Energy bounds for the spin-½ transverse-field Ising chain with nickel-mean bonds

An infinite chain has spins Sₙ of length ½ (ħ = 1). A bond of type A adds −0.75 SˣₙSˣₙ₊₁ to H, and one of type B adds −SˣₙSˣₙ₊₁. Each site adds −0.5 Sᶻₙ. The letters are those of the infinite word that A → ABBB, B → A generates. Bound the ground-state energy per site, e.

Bounds are rounded outwards (lower ones down, upper ones up). Gaps come from the printed bounds.

The word begins ABBBAAAABBBABBBABBBABBBA. The letter counts transform by [[1, 1], [3, 0]], with leading eigenvalue (1 + √13)/2, so A and B have frequencies (−1 + √13)/6 and (7 − √13)/6. Counting longer words in the substituted ones gives theirs likewise. Share each term equally among the windows of three spins that hold it. H is the sum of the windows' operators, so e is at least the mean of their lowest levels.

bonds | frequency | operator | lowest level
AA | (−5 + 2√13)/9 | −0.375 Sˣ₁Sˣ₂ − 0.375 Sˣ₂Sˣ₃ − (1/6) Sᶻ₁ − (1/6) Sᶻ₂ − (1/6) Sᶻ₃ | −0.30178
AB | (7 − √13)/18 | −0.375 Sˣ₁Sˣ₂ − 0.5 Sˣ₂Sˣ₃ − (1/6) Sᶻ₁ − (1/6) Sᶻ₂ − (1/6) Sᶻ₃ | −0.32031
BA | (7 − √13)/18 | −0.5 Sˣ₁Sˣ₂ − 0.375 Sˣ₂Sˣ₃ − (1/6) Sᶻ₁ − (1/6) Sᶻ₂ − (1/6) Sᶻ₃ | −0.32031
BB | (7 − √13)/9 | −0.5 Sˣ₁Sˣ₂ − 0.5 Sˣ₂Sˣ₃ − (1/6) Sᶻ₁ − (1/6) Sᶻ₂ − (1/6) Sᶻ₃ | −0.33955

So e ≥ −0.3231.

From above, cut the chain into blocks in symmetrized ground states, so that cut bonds average to zero. For example, open blocks have ground energies −0.534 for A, −0.559 for B, −1.106 for AAA, −1.133 for AAB, −1.162 for ABB, −1.160 for BAB and −1.190 for BBB. Optimized cuts give e ≤ −0.275 for blocks of up to 2 spins, −0.291 for 4, −0.294 for 6, −0.2978 for 8, −0.2986 for 10, −0.2996 for 12 and −0.3002 for 14. With up to six, the main blocks are BBB (28% of the spins), BBBAA (21%) and ABBBA (19%). After 8 substitutions A and B become blocks of 1159 and 508 spins that tile the chain with the frequencies of A and B. On them, matrix-product states of bond dimension 16 have energies of at most −351.85 and −154.33, so the mean energy over the mean length gives e ≤ −0.3036.

In the optimized lower bounds below, each window may pass to the next any operator on their common spins, which can beat the shares printed above. A gap is the distance to −0.3036, as a fraction of |e| ≈ 0.3036.

spins | words | equal shares | gap | optimized | gap | time
3 | 4 | −0.3231 | 6.4% | −0.317 | 4.4% | 0.1 s
4 | 7 | −0.318 | 4.7% | −0.3106 | 2.3% | 0.3 s
5 | 9 | −0.315 | 3.8% | −0.3078 | 1.4% | 0.6 s
6 | 10 | −0.3130 | 3.1% | −0.3063 | 0.89% | 5 s

Hence −0.3063 ≤ e ≤ −0.3036. The lower bound comes from the optimized windows of six spins in this table, by a separate certificate that is not printed.